Replacing the long-range repulsion in an acyclic C₁₁H₁₃ non-Kekulé triradical by a short-range lower bound

The molecule is C₁₁H₁₃, with the SMILES [CH2]C=C(C=C)C([CH2])=CC([CH2])=C. Its 11 carbons, numbered in that order, have one π orbital each, and the 10 bonds are 1–2–3–4–5, 6–7, 8–9–10, 3–6, 6–8 and 9–11. The Hamiltonian is H = −t Σ hᵢⱼ + U Σ nᵢ↑nᵢ↓ + Σ Vᵢⱼ(nᵢ − 1)(nⱼ − 1), where hᵢⱼ = Σσ (c†ᵢσ cⱼσ + h.c.) hops along a bond. Here t = 2.4 eV and U = 11.26 eV. The geometry is idealized as flat, with bonds of 1.4 Å and 120° angles; 1–2–3–6, 6–3–4–5, 2–3–6–7, 3–6–8–9 and 6–8–9–11 are trans. The last sum has each pair of atoms once. At r Å apart, Vᵢⱼ is Ohno's form U/√(1 + (Ur/14.4)²) rounded to 0.01 eV, which at the shortest distances gives 7.59 eV at 1.40 Å, 5.25 eV at 2.425 Å and 4.68 eV at 2.80 Å.

E₀ is the lowest energy of this finite Pariser–Parr–Pople model with 11 π electrons. How much of the repulsion can a short-range model keep, while staying below it as an operator?

Bounds are rounded outwards (lower ones down, upper ones up), and the uniform repulsion W is rounded down. Errors come from the printed numbers.

Up to one-body terms the repulsion is ½Σᵢⱼ Vᵢⱼnᵢnⱼ, with Vᵢᵢ = U. Some of its rows are:
atom 1: 11.26, 7.59, 5.25, 4.68, 5.25, 3.67, 2.87, 3.28, 2.51, 2.20, 2.20
atom 2: 7.59, 11.26, 7.59, 5.25, 4.68, 5.25, 3.67, 4.68, 3.28, 2.77, 2.77
atom 3: 5.25, 7.59, 11.26, 7.59, 5.25, 7.59, 5.25, 5.25, 3.67, 3.28, 2.87
atom 4: 4.68, 5.25, 7.59, 11.26, 7.59, 5.25, 4.68, 3.67, 2.87, 2.77, 2.31
atom 5: 5.25, 4.68, 5.25, 7.59, 11.26, 3.67, 3.28, 2.87, 2.31, 2.20, 1.95
atom 6: 3.67, 5.25, 7.59, 5.25, 3.67, 11.26, 7.59, 7.59, 5.25, 4.68, 3.67

Put xᵢ = nᵢ − 1, so that Σxᵢ = 0; all eigenvalues below are on such neutral vectors. If V − W is positive semidefinite on them, dropping ½x·(V − W)x can only lower the energy. This is Onsager's argument, and it leaves the repulsion W and a one-body potential. The simpler model's ground state, tried in the full H, also gives an upper bound. A uniform on-site W can be as large as V's least eigenvalue, 1.765 eV, whose charge pattern is (0.09, −0.31, 0.56, −0.28, 0.08, −0.54, 0.19, 0.33, −0.22, 0.06, 0.04). With W = 1.76 eV, the dropped term's mean in H's numerical ground state is spread over V's eigenvectors as follows.

eigenvalue v | ⟨x²⟩ along it | ½(v − 1.76)⟨x²⟩
1.765 | 0.6312 | 0.002
2.245 | 0.5691 | 0.138
2.847 | 0.5419 | 0.295
3.060 | 0.5862 | 0.381
5.106 | 0.2518 | 0.421
5.180 | 0.3086 | 0.528
6.666 | 0.2417 | 0.593
9.144 | 0.1202 | 0.444
10.827 | 0.1272 | 0.577
20.056 | 0.0320 | 0.293

A small semidefinite program then chooses, for each of three ranges, a W that is positive semidefinite on neutral vectors and makes that mean nearly least, and V − W ⪰ 0 is checked exactly after rounding. The table has each entry where some W isn't 0.

atom or pair | V | W on-site | W up to one bond | W up to two bonds
1 | 11.26 | 4.16 | 5.99 | 5.66
2 | 11.26 | 1.71 | 5.37 | 5.83
3 | 11.26 | 1.22 | 3.96 | 6.26
4 | 11.26 | 2.23 | 5.24 | 6.10
5 | 11.26 | 3.37 | 5.82 | 6.07
6 | 11.26 | 1.12 | 3.26 | 4.03
7 | 11.26 | 3.22 | 3.90 | 3.02
8 | 11.26 | 3.08 | 3.78 | 4.17
9 | 11.26 | 0.67 | 4.85 | 8.34
10 | 11.26 | 4.67 | 5.02 | 7.77
11 | 11.26 | 5.90 | 5.39 | 10.24
1–2 | 7.59 | 0 | 2.69 | 2.40
2–3 | 7.59 | 0 | 1.26 | 2.82
3–4 | 7.59 | 0 | 1.30 | 2.99
3–6 | 7.59 | 0 | 1.04 | 2.01
4–5 | 7.59 | 0 | 2.62 | 2.74
6–7 | 7.59 | 0 | 0.79 | 0.35
6–8 | 7.59 | 0 | 0.76 | 0.79
8–9 | 7.59 | 0 | 1.29 | 2.92
9–10 | 7.59 | 0 | 1.85 | 4.74
9–11 | 7.59 | 0 | 1.80 | 5.75
1–3 | 5.25 | 0 | 0 | 0.91
2–4 | 5.25 | 0 | 0 | 0.84
2–6 | 5.25 | 0 | 0 | 0.58
3–5 | 5.25 | 0 | 0 | 1.06
3–7 | 5.25 | 0 | 0 | 0.13
3–8 | 5.25 | 0 | 0 | 0.08
4–6 | 5.25 | 0 | 0 | 0.51
6–9 | 5.25 | 0 | 0 | 0.42
7–8 | 5.25 | 0 | 0 | −1.08
8–10 | 5.25 | 0 | 0 | 0.92
8–11 | 5.25 | 0 | 0 | 1.78
10–11 | 5.25 | 0 | 0 | 3.61

Each interacting model's energy is certified by Barta's inequality in Lieb's cone of spin-reflection-positive states, in about 3.5 s. The best determinant found, with Sᶻ = 3/2, gives −19.618 eV, which is 1.031 eV above the last row's upper bound. Errors are measured from that bound, as shares of this correlation energy.

W | largest eigenvalue of V − W | dropped term's mean in H's state | Σ⟨nᵢ↑nᵢ↓⟩ in the simpler model | E₀ ≥ | E₀ ≤ | lower bound's error
none (Hartree) | 20.06 | 6.671 | degenerate | −28.961 | – | 806%
uniform on-site | 18.30 | 3.672 | 2.10 | −25.002 | −19.795 | 422%
on-site | 17.16 | 2.403 | 1.93 | −23.453 | −20.146 | 272%
up to one bond | 12.07 | 1.260 | 1.83 | −22.031 | −20.504 | 134%
up to two bonds | 8.75 | 0.735 | 1.78 | −21.445 | −20.575 | 77%
all of V | 0.00 | 0.000 | 1.71 | −20.650 | −20.649 | –

Cutting V off in the fluctuations x, while keeping the one-body potential, isn't safe. Taking U alone or U and the bonds' Vᵢⱼ as W leaves least eigenvalues of −9.50 and −11.13 eV in V − W, and gives energies of about −11.942 and −21.514 eV, the first of which is above E₀.